A moment bootstrap for the ionic t–V model on the chain with third-neighbour bonds at n = 5/6

Spinless fermions move on an infinite one-dimensional lattice with sites A and B in each cell. Each cell's bonds, with the far end's cell offset in brackets, are of two types:
  α (first neighbours): A–B, B–A(1), with t = 1, V = 1
  β (third neighbours): A–B(1), B–A(2), with t = 0.25, V = 0.25
Each site has four bonds.

  H = Σ_bonds [−t T_ij + V n_i n_j] + Σ_sites ε n_i,

with T_ij = c†_i c_j + h.c. and n_i = c†_i c_i. Here ε = 2 on A; ε = −2 on B. There are n = 5/6 fermions per site, or 5/3 per cell, and e is the ground-state energy per site. Which families of operators raise the lower bound on e most?

Bounds on e are rounded outwards (lower ones down, upper ones up). Gaps and percentages come from the rounded bounds.

For any operators O_a, the matrix ⟨O_a† O_b⟩ is positive semidefinite. The expectation values (moments) of a ground state averaged over the symmetries of H obey this. So the least energy of all symmetric moments that do, and that have the given density, is a lower bound, which a sum of squares certifies. Sites are named by position, so B1 is site B of cell 1. The equations of motion
  [c(A2), H] = −0.25 [c(B0) + c(B3)] − [c(B1) + c(B2)] + 2 c(A2) + 0.25 [n(B0) + n(B3)] c(A2) + [n(B1) + n(B2)] c(A2),
  [c(B1), H] = −0.25 [c(A0) + c(A3)] − [c(A1) + c(A2)] − 2 c(B1) + 0.25 [n(A0) + n(A3)] c(B1) + [n(A1) + n(A2)] c(B1)
suggest which O to try.

Positive density matrices on single bonds, kept throughout, give e ≥ 0.299739. At that optimum the amplitudes g = ⟨c†_i c_j⟩ around site A have Σg² = 4 × 0.130² ≈ 0.068, within Pauli's limit ⟨n⟩(1 − ⟨n⟩) = 0.7292 × 0.2708 ≈ 0.197. Operators are taken from windows: those of radius 0 to 3, counted in bonds, around the sites A0 B1 hold 2, 8, 14 and 20 sites. Taking as O every c_i and c†_i in the largest window gives 0.331787. With windows of radius 0, 1, 2 and 3 this bound is 0.299739, 0.319887, 0.330045 and 0.331787.

Upper bounds come from trial states. Uncorrelated sites, filled at random so as to minimize just the on-site terms, have energy 0.5. A Hartree–Fock state with about equal densities on equivalent sites gives e ≤ 0.337148. Matrix-product states of bond dimension 16, 40 and 100 give e ≤ 0.336927, 0.336887 and 0.336884. A gap is the distance from a lower bound to 0.336884, relative to the energy 0.5 − 0.336884 = 0.163116 gained over the uncorrelated sites.

Each round now tries every remaining family and keeps the best. One-site operators fill the window of radius 3, and the others that of radius 2, which has 22 bonds. Here a pair i, j is a bond; a triple i, j, k is any three connected sites; l is two bonds from i; ñ_i = n_i − ½. Adjoints are included. The 6-site ρ is the density matrix of the sites A0 B0 A1 B1 A2 B2. A ground state also has ⟨[H, O]⟩ = 0, which is tried for number-conserving O of low degree whose equation needs no new moments. Each entry is the rise of the rounded lower bound, in percent of the distance 0.005097 from 0.331787 to the upper bound, and 0 stands for anything under 0.05.
family | new moments at first | round 1 | round 2
{n_i, c†_i c_j} | 184 | 2.4 | 6.6
c_i c_j | 54 | 0 | 0
ñ_i c_j | 292 | 43.4 | kept
ñ_i ñ_j | 49 | 0 | 0
c_i c_j c_k | 489 | 0 | 0.4
c†_i c_l | 192 | 0 | 0.2
c_i c_l | 114 | 0 | 0
ñ_i c_l | 496 | 0 | 17.1
6-site ρ | 362 | 0 | 5.1
⟨[H, O]⟩ = 0 | 0 | no equations | 0.2
Once ñ_i c_j is in, the gain from ñ_i c_l grows from 0% to 17.1%. Once ñ_i c_j is in, the gain from 6-site ρ grows from 0% to 5.1%.

In the ladder each row adds to those above it. The last columns are some uncertified means at one optimum. Sums and limits use their unrounded values.
added | moments | largest matrix | seconds for this solve alone | lower bound | gap | n_i on A | n_i on B | T_ij on α | T_ij on β | n_i n_j on β | Σg² | Pauli's limit
bonds only | 6 | 2 | <0.1 | 0.299739 | 23% | 0.729 | 0.937 | 0.260 | 0.260 | 0.667 | 0.068 | 0.197
c_i | 33 | 20 | <0.1 | 0.331787 | 3.1% | 0.722 | 0.944 | 0.238 | 0.165 | 0.667 | 0.042 | 0.201
ñ_i c_j | 325 | 64 | 0.3 | 0.334000 | 1.8% | 0.721 | 0.945 | 0.236 | 0.162 | 0.671 | 0.041 | 0.201
ñ_i c_l | 1166 | 124 | 3 | 0.334872 | 1.2% | 0.721 | 0.946 | 0.236 | 0.163 | 0.674 | 0.041 | 0.201

From the bound 0.334872 after round 2, leaving out c_i costs 0.004540; ñ_i c_j costs 0.003085; ñ_i c_l costs 0.000872.

Result: 0.334872 ≤ e ≤ 0.336884, a gap of 1.2%.